An interlayer exciton

The carriers' planes are d = 1 apart, so v = 1/√(r² + 1). In excitonic units the relative motion in the continuum plane has H = −½∇² + V, with V = −v. Enclose E, the second level with angular momentum m = 2.

Bounds are rounded outwards (lower ones down, upper ones up), and coefficients so as to lower each tangent and raise the parabola. Gaps and percentages come from the printed numbers.

On radial functions, with measure r dr, H = −½(d²/dr² + (1/r)d/dr) + 2/r² + V. Near 0, v ≈ 1 − 0.5r², and far out v ≈ 1/r − 0.5/r³. Since V ≥ −1/r, the Coulomb level with one node, n = 7/2, gives E ≥ −1²/(2·3.5²) = −2/49. V is convex in 1/r, so it lies above its tangent at r = 12, −0.00058 − 0.9897/r. Hence E ≥ −0.00058 − 0.9897²/(2·3.5²) ≥ −0.04056. V is concave in r², so it lies below the parabola −0.05992 + 0.00003193r² that touches at r = 25. Its frequency is ω = √0.00006386, so E ≤ −0.05992 + 5ω ≤ −0.01996.

Some values, each from the unrounded v:
r | r·v | V | tangent | parabola
0.5 | 0.447 | −0.894 | −1.98 | −0.0599
2 | 0.894 | −0.447 | −0.495 | −0.0598
4 | 0.970 | −0.243 | −0.248 | −0.0594
9 | 0.994 | −0.110 | −0.111 | −0.0573
10 | 0.995 | −0.0995 | −0.0996 | −0.0567
20 | 0.999 | −0.0499 | −0.0501 | −0.0471
30 | 0.999 | −0.0333 | −0.0336 | −0.0312
40 | 1.00 | −0.0250 | −0.0253 | −0.00883
90 | 1.00 | −0.0111 | −0.0116 | 0.199

Temple's E ≥ ⟨H⟩ − variance/(ρ − ⟨H⟩) needs a floor ρ under all but two levels of m = 2. The tangent at r = 20, with n = 9/2, gives −0.00013 − 0.9963²/(2·4.5²) ≥ −0.02464. That is used as ρ.

Lehmann's and Ritz's bounds from r² (1 + αr)exp(−αr), with a geometric sequence of α chosen afresh in each row. The moments (uncertified) are Ritz's, and the variance is that of the mixture with the highest Temple bound. Gaps are relative to the binding at the best upper bound.
functions | first α | ratio | ⟨r⟩ | ⟨v⟩ | variance | lower | upper | gap/binding | seconds, given the α
2 | 0.24 | 2 | 17.6 | 0.0742 | 2.0e-5 | −0.0409 | −0.0394 | 0.038 | 0.008
3 | 0.24 | 2 | 17.5 | 0.0759 | 1.3e-6 | −0.039635 | −0.039546 | 0.0022 | 0.008
4 | 0.3 | 1.3 | 16.8 | 0.0781 | 1.5e-6 | −0.039661 | −0.039563 | 0.0025 | 0.009
6 | 0.3 | 1.2 | 17.0 | 0.0772 | 6.5e-8 | −0.0395960 | −0.0395919 | 1.0e-4 | 0.01
9 | 0.2 | 1.3 | 17.1 | 0.0772 | 6.6e-9 | −0.03959305 | −0.03959261 | 1.1e-5 | 0.01
13 | 0.1 | 1.3 | 17.1 | 0.0772 | 8.3e-11 | −0.0395926517 | −0.0395926463 | 1.4e-7 | 0.02

So −0.0395926517 ≤ E ≤ −0.0395926463. Half of the variance comes from r < 2.1 with two functions, and from r < 10 with 13. Relative to the binding energy, the earlier lower bounds fall short of the best upper one by 3.1% (Coulomb) and 2.4% (tangent).

Some low levels:
m, level | tangent | parabola | lower | upper
0, 1 | −0.59 | −0.334 | −0.433828 | −0.433827
1, 1 | −0.1931 | −0.1182 | −0.174084 | −0.174082
0, 2 | −0.1931 | −0.0548 | −0.121176 | −0.121172
2, 1 | −0.0782 | −0.0548 | −0.076597 | −0.076596
1, 2 | −0.0782 | −0.031 | −0.069467 | −0.069465
0, 3 | −0.0782 | −0.01996 | −0.054799 | −0.054798
So 2p lies at least 0.0529 below 2s, with which 1/r makes it degenerate. The first two s levels' upper bounds give binding energies in the ratio 3.6, against 9 for 1/r.